Temple and Schur bounds for Fe₄ as a sulfide-bridged chain

All 4 sites are Fe³⁺ (s = 5/2). H = Σ J Sᵢ·Sⱼ over 3 bonds (model values, cm⁻¹):
J = 280 on 3–4
J = 250 on 2–3
J = 200 on 1–2
Bound E(S), the lowest energy of total spin S, and find the ground state's spin.

Bounds are rounded outwards (lower ones down, upper ones up), and the squared elements w and the terms of Schur's sum are rounded up. Errors and differences come from the printed numbers.

With S(…) summing spins, H is H₀ = 250 S(2,4)·S₃ plus V = 200 S₁·S₂ + 30 S₃·S₄. If S(2,4) and S(2,3,4) have spins a and b, H₀ has Kambe's levels ε = −125 a(a+1) + 125 b(b+1) − 1093.75. Piece by piece,
  200 S₁·S₂ ≥ −200×(5/2)×(5/2 + 1) = −1750
  30 S₃·S₄ ≥ −30×(5/2)×(5/2 + 1) = −262.5
So V ≥ −1750 − 262.5 = −2012.5.

By Weyl, a sector's nth level is at least its nth ε − 2012.5; ρ is this bound for n = 2. Its first Kambe state has ⟨H⟩ = η ≥ E, where each bond of V adds J × projection factors × the dot product of the groups it joins. V's squared elements w to other states follow from 6j symbols, and only nonzero ones are listed. Temple gives E ≥ η − Σw/(ρ − η) if η < ρ. The Schur complement gives E ≥ L if L < ρ and Σ w/(ε − 2012.5 − L) ≤ η − L.

S = 0, 6 multiplets: (a, b) = (5, 5/2) at ε = −3750, (4, 5/2) at −2500, (3, 5/2) at −1500, (2, 5/2) at −750, …
  η = −3750 + 200×(6/7)×(−35/4) + 30×(1/2)×(−15) = −5475, and ρ = −4512.5.
  To (4, 5/2) at −2500: w = (200 + 30)²×275/144 < 101025
  Temple: E ≥ −5475 − 101025/962.5 ≥ −5580.0.
  Schur: L = −5570.5 works, as 101025/1058 ≤ 95.49 ≤ 95.5.

S = 1, 15 multiplets: (a, b) = (5, 5/2) at ε = −3750, (4, 3/2) at −3125, (5, 7/2) at −2875, (4, 5/2) at −2500, …
  η = −3750 + 200×(6/7)×(−31/4) + 30×(1/2)×(−15) = −37125/7, between −5303.58 and −5303.57, and ρ = −5137.5.
  To (4, 3/2) at −3125: w = 200²×77/54 < 57038
  To (5, 7/2) at −2875: w = 200²×75/98 < 30613
  To (4, 5/2) at −2500: w = (31×200 + 35×30)²×11/7056 < 81943
  To (4, 7/2) at −1625: w = 200²×25/2646 < 378
  Temple: E ≥ −5303.58 − 169972/166.07 ≥ −6327.1, worse than Weyl's −5762.5.
  Schur: L = −5561.8 works, as 57038/424.3 + 30613/674.3 + 81943/1049.3 + 378/1924.3 ≤ 134.43 + 45.4 + 78.1 + 0.2 = 258.13 ≤ 258.22.

S = 2, 21 multiplets: (a, b) = (5, 5/2) at ε = −3750, (4, 3/2) at −3125, (5, 7/2) at −2875, (3, 1/2) at −2500, …
  η = −3750 + 200×(6/7)×(−23/4) + 30×(1/2)×(−15) = −34725/7, between −4960.72 and −4960.71, and ρ = −5137.5.
  To (4, 3/2) at −3125: w = 200²×11/3 < 146667
  To (5, 7/2) at −2875: w = 200²×405/196 < 82654
  To (4, 5/2) at −2500: w = (23×200 + 35×30)²×11/7056 < 49766
  To (4, 7/2) at −1625: w = 200²×5/196 < 1021
  Temple fails, as η ≥ ρ.
  Schur: L = −5522.2 works, as 146667/384.7 + 82654/634.7 + 49766/1009.7 + 1021/1884.7 ≤ 381.26 + 130.23 + 49.29 + 0.55 = 561.33 ≤ 561.48.

S = 3, 24 multiplets: (a, b) = (5, 5/2) at ε = −3750, (4, 3/2) at −3125, (5, 7/2) at −2875, (3, 1/2) at −2500, …
  η = −3750 + 200×(6/7)×(−11/4) + 30×(1/2)×(−15) = −31125/7, between −4446.43 and −4446.42, and ρ = −5137.5.
  To (4, 3/2) at −3125: w = 200²×11/2 = 220000
  To (5, 7/2) at −2875: w = 200²×675/196 < 137756
  To (4, 5/2) at −2500: w = (11×200 + 35×30)²×11/7056 < 16467
  To (4, 7/2) at −1625: w = 200²×25/588 < 1701
  Temple fails, as η ≥ ρ.
  Schur: L = −5440.5 works, as 220000/303 + 137756/553 + 16467/928 + 1701/1803 ≤ 726.08 + 249.11 + 17.75 + 0.95 = 993.89 ≤ 994.07.

Diagonalization certifies −5531.859 ≤ E(0) ≤ −5531.858. Errors from that upper end, relative to η − E ≈ −5475 + 5531.858 = 56.858, with Schur and Ritz keeping the lowest Kambe states exactly:
  Weyl: ≥ −5762.5 (406%)
  Temple: ≥ −5580.0 (85%)
  1 state: ≥ −5570.5 (68%), ≤ −5475 (100%)
  2 states: ≥ −5533.9 (3.6%), ≤ −5528.7 (5.6%)
  3 states: ≥ −5531.940 (0.14%), ≤ −5531.71 (0.26%)
  5 states: ≥ −5531.859 (<0.01%), ≤ −5531.858 (<0.01%)
Second-order perturbation theory, −5475 − 101025/1250 ≈ −5555.8, is too low by 42% of η − E.

For other spins Weyl gives E(4) ≥ −5762.5 from (5, 5/2), E(5) ≥ −5762.5 from (5, 5/2), E(6) ≥ −4887.5 from (5, 7/2), and no less for the rest. Schur improves that to E(4) ≥ −5313.7 and E(5) ≥ −4956.5. That leaves S = 0 and 1 open. With every sector diagonalized, E(0) ≤ −5531.858 and any other spin has E ≥ −5421.7, so 0 is lowest, by at least 110.158 cm⁻¹.